Moment hierarchy for the spin-5/2 Heisenberg model on the diamond-decorated simple cubic lattice, J = (1, 0.5)

Spins 5/2 sit on the infinite simple cubic lattice with every bond replaced by a bonded pair of sites, each joined to both its ends. Its 3D cell has seven sites (A, B1 to B6), and B1(0,1,0) is B1 shifted by (0,1,0) cells. Each cell's 15 bonds form two symmetry classes:
class 1, J₁ = 1: A–B1, A–B1(0,1,0), A–B2, A–B2(0,1,0), A–B3, A–B3(−1,0,0), A–B4, A–B4(−1,0,0), A–B5, A–B5(0,0,1), A–B6, A–B6(0,0,1) (making a connected net)
class 2, J₂ = 0.5: B1–B2, B3–B4, B5–B6 (making dimers)
H = Σ J Sᵢ·Sⱼ counts each bond once, with ħ = 1. Bound the ground-state energy per site, e.

Bounds and proved ranges are rounded outwards (lower ends down, upper ends up), and a tiny safety margin can shift even round values. Gaps and percentages come from the printed numbers.

Let c₁, c₂ be the means of ⟨S·S⟩ over each class. Then e = (12/7)c₁ + (3/14)c₂. Squares give a first bound. Their four-spin terms cancel by S×S = iS, and an unbonded pair is given its extreme S·S.
Let S be A's spin, and L₁ the sum over B1, B1(0,1,0), B2, B2(0,1,0), B3, B3(−1,0,0), B4, B4(−1,0,0), B5, B5(0,0,1), B6, B6(0,0,1). For U = −30.2 S − 2.5 L₁ + iS×L₁ and V = 75.4 + S·L₁,
  0 ≤ U†·U + V² = 13665.51 + 356.2 S·L₁ + 15L₁².
On average S·L₁ = 12c₁ and L₁² ≤ 855 + 12c₂, so 4274.4 c₁ + 180c₂ ≥ −26490.51.
Let S be B1's spin, and L₁ the sum over A, A(0,−1,0) and L₂ the spin of B2. For U = −3.5 S − 2.2 L₁ − 2.5 L₂ + iS×(0.9 L₁ + L₂) and V = 8.7 + S·(0.9 L₁ + L₂),
  0 ≤ U†·U + V² = 182.8775 + 32.59 S·L₁ + 35.9 S·L₂ + 11.9275 L₁² + 26.75 L₁·L₂ + 15L₂².
On average S·L₁ = 2c₁, S·L₂ = c₂, L₁² ≤ 30, L₁·L₂ = 2c₁ and L₂² = 8.75, so 118.68 c₁ + 35.9 c₂ ≥ −671.9525.
Multiplying by 1367/5000000 and 0.004598 and adding gives e ≥ −10.33215 + R, with the remainder R = −0.00003 c₁ + 0.000006 c₂ (rounded away from zero). Since c₁ ≤ 25/4 and c₂ ≥ −35/4, R ≥ −0.00024. So e ≥ −10.3324.

Any state bounds e from above. These repeat a unit along the given cell vectors, perhaps with commuting or disjoint gates on top, so that interval arithmetic can evaluate them on the infinite lattice.
optimized unit | repeated by | e ≤
seven unentangled spins | (1,0,0) (0,1,0) (0,0,1) | −9.375 + 10⁻⁶
seven spins with 15 commuting gates exp(−iθSᶻSᶻ), one a bond, in local axes | (1,0,0) (0,1,0) (0,0,1) | −9.6854
two 6-site and two 1-site clusters | (1,0,0) (0,1,1) (0,1,−1) | −9.5095
one 6-site and one 1-site cluster joined by two 2-site gates | (1,0,0) (0,1,0) (0,0,1) | −9.5642

The matrix ⟨P†Q⟩ over any list of operators is positive semidefinite in every state. A ground state averaged over symmetries keeps its energy, so entries can be equated under translations and 96 point operations, and many vanish or coincide by spin symmetries and time reversal. Optimizing over the remaining entries, or moments, is a semidefinite program, whose dual certificate is verified in interval arithmetic. Lists are centred on A and B1, with 1 included, and reach is the sum of an operator's sites' distances from the centre, in bonds. For example, with A, B1, B2 as sites 0 to 2, the matrix's real part, summed over components, includes
P \ Q | S₀ | S₁ | S₂ | iS₀×S₁ | iS₀×S₂
S₀ | 35/4 | c₁ | c₁ | −c₁ | −c₁
S₁ | c₁ | 35/4 | c₂ | c₁ | 0
S₂ | c₁ | c₂ | 35/4 | 0 | c₁
iS₀×S₁ | −c₁ | c₁ | 0 | 1225/16 − c₁ − ⟨(S₀·S₁)²⟩ | (35/4)c₂ − Re⟨(S₀·S₁)(S₀·S₂)⟩
iS₀×S₂ | −c₁ | 0 | c₁ | (35/4)c₂ − Re⟨(S₀·S₁)(S₀·S₂)⟩ | 1225/16 − c₁ − ⟨(S₀·S₂)²⟩

rung | operators added (how many at each centre) | moments | e ≥ | relative gap to −9.6854 | uncertified c₁, c₂ | seconds
1 | Sᵢ to reach 1 (13+4) | 7 | −13.1251 | 36% | −8.75, 8.75 | <0.1
2 | Sᵢ to reach 4 (97+126) | 86 | −13.1251 | 36% | −8.75, 8.75 | 0.1
3 | Sᵢ·Sⱼ on bonds to reach 8 (180+201) | 308 | −13.1251 | 36% | −8.75, 8.75 | 0.7
4 | Sᵢ×Sⱼ on bonds to reach 5 (90+55) | 469 | −9.9282 | 2.5% | −6.57, 6.25 | 2
5 | rank-2 SᵢSⱼ on bonds to reach 6 (120+55) | 513 | −9.9282 | 2.5% | −6.57, 6.25 | 2
6 | products of spins two steps apart to reach 3 (198+123) | 1212 | −9.7105 | 0.26% | −6.45, 6.25 | 5
7 | Sᵢ·Sⱼ on bonds to reach 9 (336+285); rank-2 SᵢSⱼ on bonds to reach 10 (414+285); three-spin products to reach 4 (336+176) | 3829 | −9.7091 | 0.24% | −6.44, 6.25 | 52
Rank 2 is the symmetric traceless part of the tensor product, and pairs two steps apart get all three products. Three-spin products live on connected triples, as Sᵢ(Sⱼ·Sₖ) and Sᵢ·(Sⱼ×Sₖ). The levels of a twelve-arm star require 12c₁ ≥ −77.5, but rungs 1, 2, 3, 4 and 5 have −105.00, −105.00, −105.00, −78.84 and −78.84. Rung 6 has −77.40. Here and below, a list inherits the bound of any list that it contains, where that is higher than its own solve gave.

Starting from rung 6's −9.7105, each group of operators is either dropped or extended by one shell, and the extensions' gains were used to choose rung 7:
operators | e ≥ if dropped | next reach (how many) | moments | e ≥ if extended
Sᵢ | −12.1374 | 5 (253+152) | 1268 | −9.7105
Sᵢ·Sⱼ on bonds | −10.0408 | 9 (336+285) | 1480 | −9.7105
Sᵢ×Sⱼ on bonds | −10.0598 | 6 (120+55) | 1212 | −9.7105
rank-2 SᵢSⱼ on bonds | −9.7106 | 7 (180+155) | 1586 | −9.7105
products of spins two steps apart | −9.9282 | 4 (558+393) | 2570 | −9.7105
three-spin products | absent | 2 (264+12) | 1576 | −9.7096
Dropping Sᵢ costs most, 2.4269 or 9669% of that rung's gap. Of the extensions that were run, that of three-spin products gains most, 0.0009 or 3.6% of that rung's gap.

Rung 7 raises the −10.3324 worked out above to −9.7091, with a separate certificate that isn't printed. So −9.7091 ≤ e ≤ −9.6854, which is 0.3104 to 0.3341 below the unentangled state's −9.375. Minimizing and maximizing a mean under rung 6 and e ≤ −9.6854 bounds it too.
symmetry-averaged mean | rung 7, uncertified | best trial state | proved range
c₁ | −6.445 | −6.431 | −6.446 to −6.410
c₂ | 6.250 | 6.250 | ≥ 6.084
S·S on A–A(1,0,0) (2 steps) | 5.949 | not run | 5.726 to 6.112
S·S on A–B1(1,0,0) (3 steps) | −6.040 | not run | −6.171 to −5.872
S·S on A–B1(0,−1,0) (3 steps) | −6.040 | not run | −6.212 to −5.814
S·S on A–A(1,1,0) (4 steps) | 5.892 | not run | 5.525 to 6.170
S·S on A–A(2,0,0) (4 steps) | 5.892 | not run | not run

At other values of the spin S, rung 6 and a state with commuting gates, its repeating unit and angles chosen afresh for each row, give these bounds, beside the rung's uncertified means, all divided by S²:
S | e/S² ≥ | e/S² ≤ | relative gap | c₁ | c₂ | S·S on A–A(1,0,0)
1/2 | −1.7737 | −1.7623 | 0.65% | −1.16 | 1.00 | 0.79
1 | −1.6355 | −1.6268 | 0.53% | −1.08 | 1.00 | 0.89
3/2 | −1.5899 | −1.5835 | 0.40% | −1.05 | 1.00 | 0.92
2 | −1.5673 | −1.5623 | 0.32% | −1.04 | 1.00 | 0.94
3 | −1.5447 | −1.5413 | 0.22% | −1.03 | 1.00 | 0.96